Sums of squares for the XXZ chain with three-spin hopping

Each site n ∈ ℤ has a spin ½, with Pauli matrices Xₙ, Yₙ, Zₙ, and

H = Σₙ [XₙXₙ₊₁ + YₙYₙ₊₁ + 1.5 (XₙZₙ₊₁Xₙ₊₂ + YₙZₙ₊₁Yₙ₊₂) + 0.5 ZₙZₙ₊₁].

Bound the ground-state energy per site, e, by writing H as a constant plus squares.

Bounds are rounded outwards (lower ones down, upper ones up), but values after ≈ are rounded to the nearest. Gaps come from the printed numbers.

Term by term, e ≥ −5.5. Anticommuting terms do better: (1.5X₁Z₂X₃ + X₂X₃ + Y₃Y₄ + 1.5Y₃Z₄Y₅)² = 6.5, which leaves 0.5Z₁Z₂, so e ≥ −0.5 − √6.5 ≥ −3.050.

A square A†A has a nonnegative mean, and a Pauli string's lies in [−1, 1]. Write ≃ for equality once summed over translates.
A = 11 + 4Y₂Y₃ + 2Z₂Z₃ + 5X₃X₄ + 6Y₁Z₂Y₃ + 6X₃Z₄X₅ has A†A = 238 − 16X₂X₃ + 88Y₂Y₃ + 44Z₂Z₃ + 110X₃X₄ + 132Y₁Z₂Y₃ + 132X₃Z₄X₅ ≃ 238 + 94X₁X₂ + 88Y₁Y₂ + 44Z₁Z₂ + 132X₁Z₂X₃ + 132Y₁Z₂Y₃.
The summand of H is then ≃ (1/88) A†A − 119/44 − (3/44) X₁X₂, so e ≥ −119/44 − 3/44 = −61/22 ≈ −2.7727.

A better choice:
B = 3 + Y₂Y₃ + X₃X₄ + 2Y₁Z₂Y₃ + 2X₃Z₄X₅ has B†B = 19 + 6Y₂Y₃ + 6X₃X₄ + 12Y₁Z₂Y₃ + 12X₃Z₄X₅ ≃ 19 + 6X₁X₂ + 6Y₁Y₂ + 12X₁Z₂X₃ + 12Y₁Z₂Y₃.
C = 2 + Y₁Y₂ + Z₂Z₃ + X₃X₄ + Y₁Z₂Y₃ + X₂Z₃X₄ has C†C = 9 + 4Y₁Y₂ + 4Z₂Z₃ + 4X₃X₄ + 4Y₁Z₂Y₃ + 4X₂Z₃X₄ ≃ 9 + 4X₁X₂ + 4Y₁Y₂ + 4Z₁Z₂ + 4X₁Z₂X₃ + 4Y₁Z₂Y₃.
The summand of H is then ≃ (1/12) B†B + (1/8) C†C − 65/24, so e ≥ −65/24 ≈ −2.7083.

A better choice:
D = 5 + 2Y₂Y₃ + Z₂Z₃ + 2X₃X₄ + Z₃Z₄ + 3Y₁Z₂Y₃ + 3X₃Z₄X₅ has D†D = 53 − 4X₂X₃ + 20Y₂Y₃ + 10Z₂Z₃ + 20X₃X₄ − 4Y₃Y₄ + 10Z₃Z₄ + 2Z₂Z₄ + 30Y₁Z₂Y₃ + 30X₃Z₄X₅ ≃ 53 + 16X₁X₂ + 16Y₁Y₂ + 20Z₁Z₂ + 2Z₁Z₃ + 30X₁Z₂X₃ + 30Y₁Z₂Y₃.
E = 12 + Z₃ + 4X₂X₃ + Z₂Z₃ + 4Y₃Y₄ + Z₃Z₄ + 7X₁Z₂X₃ + 7Y₃Z₄Y₅ has E†E = 277 + 2Z₂ + 24Z₃ + 2Z₄ + 96X₂X₃ − 8Y₂Y₃ + 24Z₂Z₃ − 8X₃X₄ + 96Y₃Y₄ + 24Z₃Z₄ + 2Z₂Z₄ + 168X₁Z₂X₃ + 168Y₃Z₄Y₅ ≃ 277 + 28Z₁ + 88X₁X₂ + 88Y₁Y₂ + 48Z₁Z₂ + 2Z₁Z₃ + 168X₁Z₂X₃ + 168Y₁Z₂Y₃.
F = 12 − Z₂ − Z₃ + 6X₁X₂ + X₂X₃ + Y₂Y₃ + Z₂Z₃ + 6Y₃Y₄ + 6X₁Z₂X₃ + 6Y₂Z₃Y₄ has F†F = 293 − 26Z₂ − 26Z₃ + 144X₁X₂ + 22X₂X₃ + 22Y₂Y₃ + 24Z₂Z₃ + 144Y₃Y₄ + 144X₁Z₂X₃ + 144Y₂Z₃Y₄ ≃ 293 − 52Z₁ + 166X₁X₂ + 166Y₁Y₂ + 24Z₁Z₂ + 144X₁Z₂X₃ + 144Y₁Z₂Y₃.
G = 1 + X₁Z₂X₃ + Y₁Z₂Y₃ has G†G = 3 − 2Z₁Z₃ + 2X₁Z₂X₃ + 2Y₁Z₂Y₃.
The summand of H is then ≃ 0.0108 D†D + 0.00467 E†E + 0.00251 F†F + 0.015 G†G − 2.64642 − 0.00024 Z₁ − 0.00042 X₁X₂ − 0.00042 Y₁Y₂ − 0.0004 Z₁Z₂ − 0.00094 Z₁Z₃, so e ≥ −2.64884, after subtracting the sizes of the leftover strings.

Matrix-product states of bond dimension χ give e ≤ −1.973 (χ = 2), −2.097 (χ = 4), −2.153 (χ = 8), −2.166 (χ = 16) and −2.171 (χ = 32). From its unrounded means, the best has ⟨D†D⟩ = 10.2, ⟨E†E⟩ = 45, ⟨F†F⟩ = 52.7 and ⟨G†G⟩ = 1.44. With their weights these contribute 0.110 + 0.210 + 0.132 + 0.022 = 0.474 to its excess of about 0.478 over −2.64884, and the leftover strings the rest. The best product state found has −1.278, which puts the correlation energy at about 0.893. Gaps to −2.171 below are fractions of that.

A semidefinite program finds the best squares built from all strings, of limited length, in a window of sites, with leftover terms of H bounded by their size:

most factors | most sites spanned | window | strings | e ≥ | gap | time
1 | 1 | 4 | 13 | −5.5 | 373% | 0.02 s
1 | 1 | 12 | 37 | −5.5 | 373% | 0.03 s
2 | 2 | 4 | 40 | −3.00001 | 93% | 0.03 s
2 | 2 | 10 | 112 | −2.747 | 65% | 0.1 s
2 | 3 | 6 | 100 | −2.584 | 46% | 0.1 s
3 | 3 | 4 | 112 | −3.00001 | 93% | 0.08 s
3 | 3 | 6 | 208 | −2.423 | 28% | 0.7 s
2 | 3 | 10 | 184 | −2.521 | 39% | 0.5 s
3 | 3 | 8 | 304 | −2.353 | 20% | 4 s
3 | 4 | 6 | 397 | −2.421 | 28% | 4 s

So −2.353 ≤ e ≤ −2.171. The lower bound comes from the row (3, 3, 8), by a separate certificate that is not printed.

uncertified mean | best row's optimum | trial state
XₙXₙ₊₁ | −0.268 | −0.281
YₙYₙ₊₁ | −0.268 | −0.276
XₙZₙ₊₁Xₙ₊₂ | −0.588 | −0.555
YₙZₙ₊₁Yₙ₊₂ | −0.588 | −0.486
ZₙZₙ₊₁ | −0.101 | −0.107
Zₙ | −0.080 | −0.088
ZₙZₙ₊₂ | −0.339 | −0.262